Bose–Hubbard model on the checkerboard lattice at filling 1

Each site of the infinite checkerboard lattice (a square lattice with both diagonals in every second square) holds any number of bosons, n = b†b. A site has 4 square bonds and 2 diagonal bonds.
H = −Σ_square K_ij − 2 Σ_diagonal K_ij + Σ u_i, with K_ij = b_i†b_j + h.c. and u = 6n(n − 1).
Bound e, the lowest energy per site at mean density ⟨n⟩ = 1.

Bounds and percentage ranges are rounded outwards (lower ends down, upper ends up). Gaps and other percentages come from the printed numbers.

Anderson's bound writes H as a sum of overlapping cluster Hamiltonians h, each at least its lowest level. Single bonds need no chemical potential here. Each h conserves N = Σ n, so small N can be diagonalized (levels at or near the minimum are rounded down, to certified floors). For the tail of large N, h is bounded by a sum of one-site floors, since ±K_ij ≤ n_i + n_j.
A square bond has h = −K₁₂ + (1/8)(u₁ + u₂). On |1, 1⟩, |2, 0⟩ (symmetrized) it is [0, −2; −2, 3/2]. For N = 0…3 the lowest levels are 0, −1, −1.3861, −1.041. For whole n the floor is 0.75n² − 1.75n ≥ 0.6n − 1.7 on each end, so h ≥ 0.6N − 3.4, which is at least −1 from N = 4 on.
A diagonal bond has 2 times the h of a square bond.
So e ≥ 2 × (−1.3861) − 2.7722 ≥ −5.545.

For the star of bonds around a site, let h be 0.57u − 0.61n at the centre, plus the mean of 0.21u + 0.32n − 2K over its 4 square neighbours, plus the mean of 0.22u + 0.17n − 2K over its 2 diagonal neighbours. For N = 0…10 the lowest levels are 0, −2.03, −2.993, −3.627, −4.056, −4.33, −4.468, −4.4738, −4.345, −4.083, −3.688, and none is below −3.164 from there to N = 15. For whole n the floor is 3.42n² − 8.03n ≥ n − 5.61 on the centre, 0.315n² − 0.735n ≥ n − 2.37 on each of 4 tips and 0.66n² − 1.575n ≥ n − 2.51 on each of 2 tips, so h ≥ N − 20.11, which is at least −4.11 from N = 16 on. The stars add up to H with u replaced by u − 0.12n, so e ≥ 0.12 − 4.4738 ≥ −4.354.

Trial states bound e from above. The best Gutzwiller product of one-site states that was found has probabilities P(0), P(1), … ≈ 0.228, 0.563, 0.190, 0.018, 0.001, <0.001, … with |⟨b⟩| = 0.93. From its unrounded amplitudes, on-site energy 2.969 and hopping −6.903 give e ≤ −3.934. Products of clusters of 2 sites, holding 1/2 of the diagonal bonds, give −3.969. Those of 3 sites, holding 2/3 of the diagonal bonds, give −3.982. Those of 4 sites, holding 1/2 of the square bonds and 1/2 of the diagonal bonds, give −3.999.

In the table, a cluster's bonds first have equal weights within a class, each with its share of its ends. Then each u, n and bond gets its own weight. The chemical potential is optimized for every entry. Sectors up to the listed N (lower for a row's smaller clusters) are certified one by one, on symmetric states, which hold the lowest level by Perron–Frobenius. A star's rim is the bonds among its tips. A 4-clique is four mutually bonded sites. Gaps from the reweighted bounds to −3.999 are relative to T = 6.91, the size of the hopping energy in the cluster product.
clusters | sites | N ≤ | states in the largest sector | e ≥ (equal) | e ≥ (reweighted) | gap | seconds
bonds | 2, 2 | 24 | 13 | −5.545 | −5.545 | 22% | 0.2
triangles | 3 | 7 | 20 | −4.953 | −4.945 | 14% | 0.1
4-rings + diagonal bonds | 4, 2 | 8 | 29 | −5.133 | −5.105 | 16% | 0.1
4-cliques | 4 | 8 | 29 | −4.686 | −4.686 | 9.9% | 0.06
stars | 7 | 17 | 5104 | −4.364 | −4.354 | 5.1% | 3
stars with their rims | 7 | 14 | 6668 | −4.434 | −4.353 | 5.1% | 2

Once averaged over the lattice's symmetries, a state has the same ⟨n⟩, ⟨u⟩ and ⟨K⟩ throughout each class, and reweighting exploits that. The optimum of the equally weighted stars with their rims has these uncertified averages:
part | averages | its best share of the class's u or K
α: 1 site of degree 6 | ⟨n⟩ = 1.00, ⟨u⟩ = 2.76 | 0.55
β: 4 sites of degree 3 | ⟨n⟩ = 1.00, ⟨u⟩ = 2.60 | 0.24
γ: 2 sites of degree 3 | ⟨n⟩ = 1.00, ⟨u⟩ = 2.58 | 0.21
4 square bonds α–β | ⟨K⟩ = 1.71 | 1.00
2 diagonal bonds α–γ | ⟨K⟩ = 1.76 | 0.94
2 diagonal bonds β–β | ⟨K⟩ = 1.82 | 0.06
4 square bonds β–γ | ⟨K⟩ = 1.77 | <0.01
After reweighting, ⟨u⟩ = 2.71 on sites, ⟨K⟩ = 1.74 to 1.75 on square bonds and ⟨K⟩ = 1.79 on diagonal bonds. Leaving the weights of n, of u or of the bonds unoptimized gives −4.362, −4.423 or −4.431. With all weights free, also making equivalent sites agree on every P(n) up to n = 4 adds nothing visible. At the reweighted optimum (−4.353) the 7-site cluster has N = 7, and P(n) ≈ 0.212, 0.590, 0.185, 0.013, <0.001, … on a site of degree 6, against 0.224, 0.569, 0.189, 0.017, 0.001, <0.001, … in the cluster product. Thus −4.353 ≤ e ≤ −3.999, and the Gutzwiller bound is too high by 0.94% to 6.1% of T.

With the hopping scaled by s, using reweighted stars with their rims:
s | e ≥ | Gutzwiller e ≤ | its largest |⟨b⟩|
1/4 | −0.197 | 0.000 | 0
1/2 | −1.136 | −0.805 | 0.80
3/4 | −2.644 | −2.267 | 0.89
5/4 | −6.154 | −5.699 | 0.95
3/2 | −8.006 | −7.522 | 0.96
2 | −11.799 | −11.268 | 0.97
As e is concave in s, the true hopping energy at s = 1 is at least (−11.799 + 3.999)/1 = −7.8 and at most (−3.999 + 1.136)/0.5 = −5.726.